An angle-dependent inverse-square term in three dimensions

(a) In polar coordinates in three dimensions, let K = −∇² − 1/r + V(θ)/r² with V = cos θ + 2 cos²θ (ħ²/2m = 1). Decide whether K is bounded below, and if so enclose its lowest energy E₀.
(b) As in (a), with V = cos θ + 6 cos²θ.
(c) As in (a), with V = cos θ + 16 cos²θ.

Bounds are rounded outwards (lower ones down, upper ones up). Gaps and percentages come from the rounded numbers as printed.

(a) Let Λ be the lowest level of the angular operator H = L² + V. The radial problem has Λ/r², so by Hardy's inequality K is bounded below if Λ > −1/4, and not if Λ < −1/4. The ground state of H has no node, so work among functions of θ alone. The angular Laplacian is Δψ = ψ″ + ψ′ cot θ, with weight sin θ. With c = cos θ ∈ [−1, 1], V = 2c² + c.

For real W(θ), integrating ‖ψ′ + Wψ‖² by parts gives H = A†A + U, with A = d/dθ + W and U = V + div W − W², where div W = W′ + W cot θ. As A†A ≥ 0, Λ ≥ inf U, and a number lies under U if the difference can be written with no negative term. With W = (bc + a) sin θ, U = b²c⁴ + 2abc³ + (a² − b² + 3b + 2)c² + (−2ab + 2a + 1)c − a² − b, and inf U is largest near a = −0.335 and b = −0.588. For W = (−7c/12 − 1/3) sin θ,
  div W = −7c²/4 − 2c/3 + 7/12 and W² = −49c⁴/144 − 7c³/18 + 11c²/48 + 7c/18 + 1/9
  U = 49c⁴/144 + 7c³/18 + c²/48 − c/18 + 17/36
  U − 23/50 = (49/144)(c² + 4c/7 − 1/6)² + (5/216)(c + 1/5)² + 239/129600 ≥ 0
so Λ ≥ 23/50 = 0.46.

Take ψ = 1 − c/3 − c²/4, so that ψ′ = (c/2 + 1/3) sin θ. Averaging over the normalized measure, ⟨cⁿ⁺²⟩/⟨cⁿ⟩ = (n + 1)/(n + 3) and odd moments vanish, so ⟨c²⟩ = 1/3, ⟨c⁴⟩ = 1/5 and ⟨c⁶⟩ = 1/7. Then
  norm = ⟨c⁴/16 + c³/6 − 7c²/18 − 2c/3 + 1⟩ = 1/80 − 7/54 + 1 = 1907/2160
  kinetic = ⟨−c⁴/4 − c³/3 + 5c²/36 + c/3 + 1/9⟩ = −1/20 + 5/108 + 1/9 = 29/270
  potential = ⟨c⁶/8 + 19c⁵/48 − 11c⁴/18 − 31c³/18 + 4c²/3 + c⟩ = 1/56 − 11/90 + 4/9 = 857/2520
and Λ ≤ (29/270 + 857/2520)/(1907/2160) = 6766/13349 < 0.5069.

So K is bounded below. Its Friedrichs extension has E₀ = −1/(1 + 2√(Λ + 1/4))², which increases with Λ: E₀ ≥ −1/(1 + 2√(71/100))² = −1/(1 + √71/5)² > −0.1387 and E₀ ≤ −1/(1 + 2√(40413/53396))² < −0.1332.

So −0.1387 ≤ E₀ ≤ −0.1332, a gap of 4.1% of the binding energy. Numerically (uncertified) E₀ ≈ −0.13345. On the same scale the lower bound misses it by 3.9%, and the upper by 0.19%.

(b) With c = cos θ ∈ [−1, 1], V = 6c² + c.

With W = (bc + a) sin θ, U = b²c⁴ + 2abc³ + (a² − b² + 3b + 6)c² + (−2ab + 2a + 1)c − a² − b, and inf U is largest near a = −0.223 and b = −1.51. For W = (−3c/2 − 5/24) sin θ,
  div W = −9c²/2 − 5c/12 + 3/2 and W² = −9c⁴/4 − 5c³/8 + 1271c²/576 + 5c/8 + 25/576
  U = 9c⁴/4 + 5c³/8 − 407c²/576 − c/24 + 839/576
  U − 27/20 = (9/4)(c² + 5c/36 − 1/5)² + (3/20)(c + 5/18)² + 217/43200 ≥ 0
so Λ ≥ 27/20 = 1.35.

Take ψ = 1 − c/6 − 2c²/3, so that ψ′ = (4c/3 + 1/6) sin θ. Averaging over the normalized measure, ⟨cⁿ⁺²⟩/⟨cⁿ⟩ = (n + 1)/(n + 3) and odd moments vanish, so ⟨c²⟩ = 1/3, ⟨c⁴⟩ = 1/5 and ⟨c⁶⟩ = 1/7. Then
  norm = ⟨4c⁴/9 + 2c³/9 − 47c²/36 − c/3 + 1⟩ = 4/45 − 47/108 + 1 = 353/540
  kinetic = ⟨−16c⁴/9 − 4c³/9 + 7c²/4 + 4c/9 + 1/36⟩ = −16/45 + 7/12 + 1/36 = 23/90
  potential = ⟨8c⁶/3 + 16c⁵/9 − 137c⁴/18 − 119c³/36 + 17c²/3 + c⟩ = 8/21 − 137/90 + 17/9 = 157/210
and Λ ≤ (23/90 + 157/210)/(353/540) = 3792/2471 < 1.53461.

So K is bounded below. Its Friedrichs extension has E₀ = −1/(1 + 2√(Λ + 1/4))², which increases with Λ: E₀ ≥ −1/(1 + 2√(8/5))² = −1/(1 + 4√10/5)² > −0.08026 and E₀ ≤ −1/(1 + 2√(17639/9884))² < −0.07417.

So −0.08026 ≤ E₀ ≤ −0.07417, a gap of 8.2% of the binding energy. Numerically (uncertified) E₀ ≈ −0.074713. On the same scale the lower bound misses it by 7.4%, and the upper by 0.73%.

(c) With c = cos θ ∈ [−1, 1], V = 16c² + c.

With W = (bc + a) sin θ, U = b²c⁴ + 2abc³ + (a² − b² + 3b + 16)c² + (−2ab + 2a + 1)c − a² − b, and inf U is largest near a = −0.137 and b = −3.02. For W = (−3c − 1/8) sin θ,
  div W = −9c² − c/4 + 3 and W² = −9c⁴ − 3c³/4 + 575c²/64 + 3c/4 + 1/64
  U = 9c⁴ + 3c³/4 − 127c²/64 + 191/64
  U − 17/6 = 9c⁴ + 3c³/4 − 127c²/64 + 29/192 = 9(c² + c/24 − 1/8)² + (1/4)(c + 3/16)² + 5/3072 ≥ 0
so Λ ≥ 17/6 > 2.8333.

Take ψ = 1 − c², so that ψ′ = 2c sin θ. Averaging over the normalized measure, ⟨cⁿ⁺²⟩/⟨cⁿ⟩ = (n + 1)/(n + 3) and odd moments vanish, so ⟨c²⟩ = 1/3, ⟨c⁴⟩ = 1/5 and ⟨c⁶⟩ = 1/7. Then
  norm = ⟨c⁴ − 2c² + 1⟩ = 1/5 − 2/3 + 1 = 8/15
  kinetic = ⟨−4c⁴ + 4c²⟩ = −4/5 + 4/3 = 8/15
  potential = ⟨16c⁶ + c⁵ − 32c⁴ − 2c³ + 16c² + c⟩ = 16/7 − 32/5 + 16/3 = 128/105
and Λ ≤ (8/15 + 128/105)/(8/15) = 23/7 < 3.2858.

So K is bounded below. Its Friedrichs extension has E₀ = −1/(1 + 2√(Λ + 1/4))², which increases with Λ: E₀ ≥ −1/(1 + 2√(37/12))² = −1/(1 + √111/3)² > −0.0492 and E₀ ≤ −1/(1 + 2√(99/28))² = −1/(1 + 3√77/7)² < −0.0441.

So −0.0492 ≤ E₀ ≤ −0.0441, a gap of 11% of the binding energy. Numerically (uncertified) E₀ ≈ −0.04548. On the same scale the lower bound misses it by 8.2%, and the upper by 3.0%.